Density-matrix bounds for H₂PAl as the P–H1 bond stretches, (6e, 6o)

The model geometry is Cs, with these bond lengths in Å: Al–P 2.42; each P–H 1.44. Angles: H1–P–H2 93°, H1–P–Al 87°. From there P–H1 is set to r = 1.2, 1.44, 1.7, 2.1, 2.4, 2.9 and 3.6 Å, the pieces moving rigidly. At each point H is the Coulomb Hamiltonian of 6 electrons in the 6 natural orbitals of a singlet CASSCF/cc-pVDZ solution, with 12 inner orbitals kept full. This finite model is defined by its integrals in double precision, and its lower bounds say nothing about the continuum.

Orbitals at 1.44 Å (main atomic weights):
1: on P; P 3s 65%, P 3p 26%
2: σ(P–H1); P 3p 49%, H1 1s 47%
3: on Al; Al 3s 79%, Al 3p 19%
4, 5: Al 3p
6: σ*(P–H1); H1 1s 46%, P 3p 46%

E(r) is H's lowest singlet eigenvalue, in millihartree (mEh) from −583.799 hartree. The correlation energy will mean its depth below the restricted Hartree–Fock solution of H that is reached from Φ, the closed-shell determinant of these orbitals with most weight in that state. How do the lower bounds hold up along this path, and do MP2 or coupled cluster fall below them?

Energy bounds are rounded outwards (lower ones down, upper ones up), and MP2, CCSD and CCSD(T) energies towards E. The bounds' gaps, and the percentages that follow, come from the printed numbers.

⟨H⟩ is linear in the one- and two-electron density matrices (the moments), so its minimum under conditions that every state obeys is a lower bound, here certified in interval arithmetic. The minimizing moments are called the optimum. With annihilators a, occupations n = a†a and their total N, ⟨B†B⟩ ≥ 0 for any linear combination B of monomials aa (D), a†a† (Q) or a†a (G). For aaa (T1) or a†aa (T2), the three-electron terms cancel in ⟨B†B + BB†⟩ ≥ 0. The moments are spin-invariant, and obey the sum rules ⟨X(N − 6)⟩ = ⟨XS_z⟩ = 0 for X = 1 or a†a.

Full CI gives the trial state Ψ, which is numerically exact, so the gaps below are the lower bounds' own slack.
r | natural occupations | weight of Φ | correlation energy | E ≤
1.2 Å | 2.00 1.99 1.88 0.06 0.06 0.01 | 0.93 | 42.2 | −11.920
1.44 Å | 2.00 1.98 1.88 0.06 0.06 0.03 | 0.93 | 46.2 | −46.259
1.7 Å | 2.00 1.95 1.88 0.06 0.06 0.05 | 0.92 | 52.8 | −33.168
2.1 Å | 2.00 1.88 1.87 0.13 0.06 0.06 | 0.88 | 67.6 | 6.384
2.4 Å | 2.00 1.88 1.77 0.23 0.06 0.06 | 0.83 | 83.2 | 31.325
2.9 Å | 2.00 1.88 1.53 0.47 0.06 0.06 | 0.72 | 117 | 55.918
3.6 Å | 2.00 1.88 1.24 0.76 0.06 0.06 | 0.58 | 167 | 66.837

Lower bounds, with each gap as a share of the correlation energy:
r | DQ | DQG | DQG+T1 | DQG+T1+T2
1.2 Å | −31.26 (46%) | −12.626 (1.7%) | −12.025 (0.25%) | −11.923 (0.0071%)
1.44 Å | −69.2 (50%) | −46.898 (1.4%) | −46.363 (0.23%) | −46.264 (0.011%)
1.7 Å | −71.9 (73%) | −33.853 (1.3%) | −33.310 (0.27%) | −33.174 (0.011%)
2.1 Å | −71.3 (115%) | 5.541 (1.2%) | 6.141 (0.36%) | 6.376 (0.012%)
2.4 Å | −49.8 (98%) | 30.399 (1.1%) | 31.017 (0.37%) | 31.314 (0.013%)
2.9 Å | −8.3 (55%) | 55.073 (0.72%) | 55.609 (0.26%) | 55.904 (0.012%)
3.6 Å | 18.2 (29%) | 66.224 (0.37%) | 66.624 (0.13%) | 66.822 (0.0090%)
mean seconds | 0.07 | 0.1 | 0.2 | 1.6

Next is the DQG optimum, uncertified. An eigenvalue is the least value of a condition's mean square over B with coefficients of norm 1 (– if above −10⁻⁵).
r | DQG gap | largest difference from Ψ's occupations | T1 eigenvalue | T2 eigenvalue | gap closed by T1
1.2 Å | 0.706 | 0.0016 | −0.0020 | −0.0044 | 85%
1.44 Å | 0.639 | 0.0016 | −0.0022 | −0.0056 | 84%
1.7 Å | 0.685 | 0.0020 | −0.0030 | −0.0080 | 79%
2.1 Å | 0.843 | 0.0018 | −0.0068 | −0.013 | 71%
2.4 Å | 0.926 | 0.0018 | −0.0083 | −0.013 | 67%
2.9 Å | 0.845 | 0.0036 | −0.0081 | −0.012 | 63%
3.6 Å | 0.613 | 0.0027 | −0.0061 | −0.012 | 65%

At 1.44 Å, Ψ has the leading weights |222000⟩ 0.926, |220200⟩ 0.031, |220020⟩ 0.030 (digits are occupations of that point's natural orbitals, in order). The DQG optimum violates T1, for example on orbitals 3 [on Al] and 4, 5 [Al 3p]. Take B₁ = a₅↓a₅↑a₄↑ and B₂ = a₄↑a₃↓a₃↑ (braces are anticommutators).
rounded mean of | Ψ | DQG
{B₁†, B₁} = n₄↑n₅↑n₅↓ + (1−n₄↑)(1−n₅↑)(1−n₅↓) = 1 − n₄↑ − n₅↑ − n₅↓ + n₄↑n₅↑ + n₄↑n₅↓ + n₅↑n₅↓ | 0.9379 | 0.9386
{B₂†, B₂} = n₃↑n₃↓n₄↑ + (1−n₃↑)(1−n₃↓)(1−n₄↑) | 0.0303 | 0.0291
{B₁†, B₂} = [n₄↑ + (1−n₄↑)]a†₅↑a†₅↓a₃↓a₃↑ = a†₅↑a†₅↓a₃↓a₃↑ | −0.1675 | −0.1675
In the last column the cross term's size exceeds the Cauchy–Schwarz limit √(0.9386×0.0291) = 0.1653. For B = B₁ + 6B₂, ⟨B†B + BB†⟩ = 0.9386 + 36×0.0291 − 12×0.1675 = −0.0238, against 0.0187 in Ψ. Alone, this 2×2 block gives E ≥ −46.872, closing 4.1% of the gap.

That optimum also violates T2, for example on orbitals 1 [on P], 3 [on Al] and 5 [Al 3p]. Take B₁ = a†₅↓a₃↑a₁↑ and B₂ = a†₃↓a₅↑a₁↑.
rounded mean of | Ψ | DQG
{B₁†, B₁} = n₁↑n₃↑(1−n₅↓) + (1−n₁↑)(1−n₃↑)n₅↓ = n₅↓ + n₁↑n₃↑ − n₁↑n₅↓ − n₃↑n₅↓ | 0.9376 | 0.9393
{B₂†, B₂} = n₁↑(1−n₃↓)n₅↑ + (1−n₁↑)n₃↓(1−n₅↑) | 0.0305 | 0.0294
{B₁†, B₂} = −[n₁↑ + (1−n₁↑)]a†₃↑a†₃↓a₅↓a₅↑ = −a†₃↑a†₃↓a₅↓a₅↑ | 0.1675 | 0.1675
In the last column the cross term's size exceeds the Cauchy–Schwarz limit √(0.9393×0.0294) = 0.1662. For B = B₁ − 6B₂, ⟨B†B + BB†⟩ = 0.9393 + 36×0.0294 − 12×0.1675 = −0.0123, against 0.0256 in Ψ. Alone, this 2×2 block gives E ≥ −46.893, closing 0.8% of the gap.

At 2.4 Å, where the DQG gap is largest in mEh, Ψ has the leading weights |222000⟩ 0.831, |220200⟩ 0.107, |202020⟩ 0.027. The DQG optimum violates T2, for example on orbitals 3 [σ(P–H1)], 4 [σ*(P–H1)] and 6 [Al 3p]. Take B₁ = a†₃↓a₆↑a₄↑ and B₂ = a†₄↓a₆↑a₃↑.
rounded mean of | Ψ | DQG
{B₁†, B₁} = (1−n₃↓)n₄↑n₆↑ + n₃↓(1−n₄↑)(1−n₆↑) = n₃↓ − n₃↓n₄↑ − n₃↓n₆↑ + n₄↑n₆↑ | 0.8618 | 0.8879
{B₂†, B₂} = n₃↑(1−n₄↓)n₆↑ + (1−n₃↑)n₄↓(1−n₆↑) | 0.1349 | 0.1100
{B₁†, B₂} = −[n₆↑ + (1−n₆↑)]a†₄↑a†₄↓a₃↓a₃↑ = −a†₄↑a†₄↓a₃↓a₃↑ | 0.3166 | 0.3160
In the last column the cross term's size exceeds the Cauchy–Schwarz limit √(0.8879×0.1100) = 0.3125. For B = B₁ − 3B₂, ⟨B†B + BB†⟩ = 0.8879 + 9×0.1100 − 6×0.3160 = −0.0181, against 0.1763 in Ψ. Alone, this 2×2 block gains next to nothing.

That optimum also violates T1, for example on orbitals 3 [σ(P–H1)], 4 [σ*(P–H1)] and 6 [Al 3p]. Take B₁ = a₆↑a₄↓a₄↑ and B₂ = a₆↑a₃↓a₃↑.
rounded mean of | Ψ | DQG
{B₁†, B₁} = n₄↑n₄↓n₆↑ + (1−n₄↑)(1−n₄↓)(1−n₆↑) = 1 − n₄↑ − n₄↓ − n₆↑ + n₄↑n₄↓ + n₄↑n₆↑ + n₄↓n₆↑ | 0.8618 | 0.8876
{B₂†, B₂} = n₃↑n₃↓n₆↑ + (1−n₃↑)(1−n₃↓)(1−n₆↑) | 0.1360 | 0.1103
{B₁†, B₂} = [n₆↑ + (1−n₆↑)]a†₄↑a†₄↓a₃↓a₃↑ = a†₄↑a†₄↓a₃↓a₃↑ | −0.3166 | −0.3160
In the last column the cross term's size exceeds the Cauchy–Schwarz limit √(0.8876×0.1103) = 0.3129. For B = B₁ + 3B₂, ⟨B†B + BB†⟩ = 0.8876 + 9×0.1103 − 6×0.3160 = −0.0157, against 0.1862 in Ψ. Alone, this 2×2 block gains next to nothing.

At 3.6 Å, Ψ has the leading weights |222000⟩ 0.580, |220200⟩ 0.358, |202020⟩ 0.019. The DQG optimum violates T2, for example on orbitals 3 [σ(P–H1)], 4 [σ*(P–H1)] and 6 [Al 3p]. Take B₁ = a†₃↓a₄↑a₃↑ and B₂ = a†₆↓a₆↑a₃↑.
rounded mean of | Ψ | DQG
{B₁†, B₁} = n₃↑(1−n₃↓)n₄↑ + (1−n₃↑)n₃↓(1−n₄↑) = n₃↓ − n₃↑n₃↓ + n₃↑n₄↑ − n₃↓n₄↑ | 0.000 | 0.001
{B₂†, B₂} = n₃↑n₆↑(1−n₆↓) + (1−n₃↑)(1−n₆↑)n₆↓ | 0.001 | 0.001
{B₁†, B₂} = [n₃↑ + (1−n₃↑)]a†₄↑a†₆↓a₆↑a₃↓ = a†₄↑a†₆↓a₆↑a₃↓ | 0.000 | 0.005
In the last column the cross term's size exceeds the Cauchy–Schwarz limit √(0.001×0.001) = 0.001. For B = B₁ − B₂, ⟨B†B + BB†⟩ = 0.001 + 0.001 − 2×0.005 = −0.008, against 0.001 in Ψ. Alone, this 2×2 block, the better of two tried, gives E ≥ 66.272, closing 7.8% of the gap.

MP2, CCSD (iterated from the CISD amplitudes) and CCSD(T) are floating-point values for the same H, on the restricted Hartree–Fock solution that Φ relaxes to. A value below a lower bound is marked with the first rung that shows it. Unmarked values lie above E.
r | HOMO–LUMO gap (hartree) | MP2 | CCSD | CCSD(T)
1.2 Å | 0.45 | 6.4 | −11.904 | −11.915
1.44 Å | 0.45 | −26.1 | −46.234 | −46.250
1.7 Å | 0.45 | −9.7 | −33.117 | −33.147
2.1 Å | 0.43 | 37.9 | 6.522 | 6.444
2.4 Å | 0.38 | 71.6 | 31.57 | 31.423
2.9 Å | 0.29 | 114.1 | 56.38 | 56.029
3.6 Å | 0.20 | 140.3 | 67.50 | 66.766 < DQG+T1+T2
CCSD(T) is below this H's exact energy at 3.6 Å, by at least 66.822 − 66.766 = 0.056 mEh (0.034% of the correlation energy).

One point's lower bound and another's upper bound enclose E(3.6 Å) − E(1.44 Å), which the trial energies put at 113.096.
conditions | at least | at most | width over that
DQG | 66.224 − (−46.259) = 112.483 | 66.837 − (−46.898) = 113.735 | 1.1%
DQG+T1 | 66.624 − (−46.259) = 112.883 | 66.837 − (−46.363) = 113.2 | 0.28%
DQG+T1+T2 | 66.822 − (−46.259) = 113.081 | 66.837 − (−46.264) = 113.101 | 0.018%
DQG proves that 1.44 Å is the lowest of these points in this orbital space, whereas DQ cannot rule out 1.7 Å, 2.1 Å or 2.4 Å.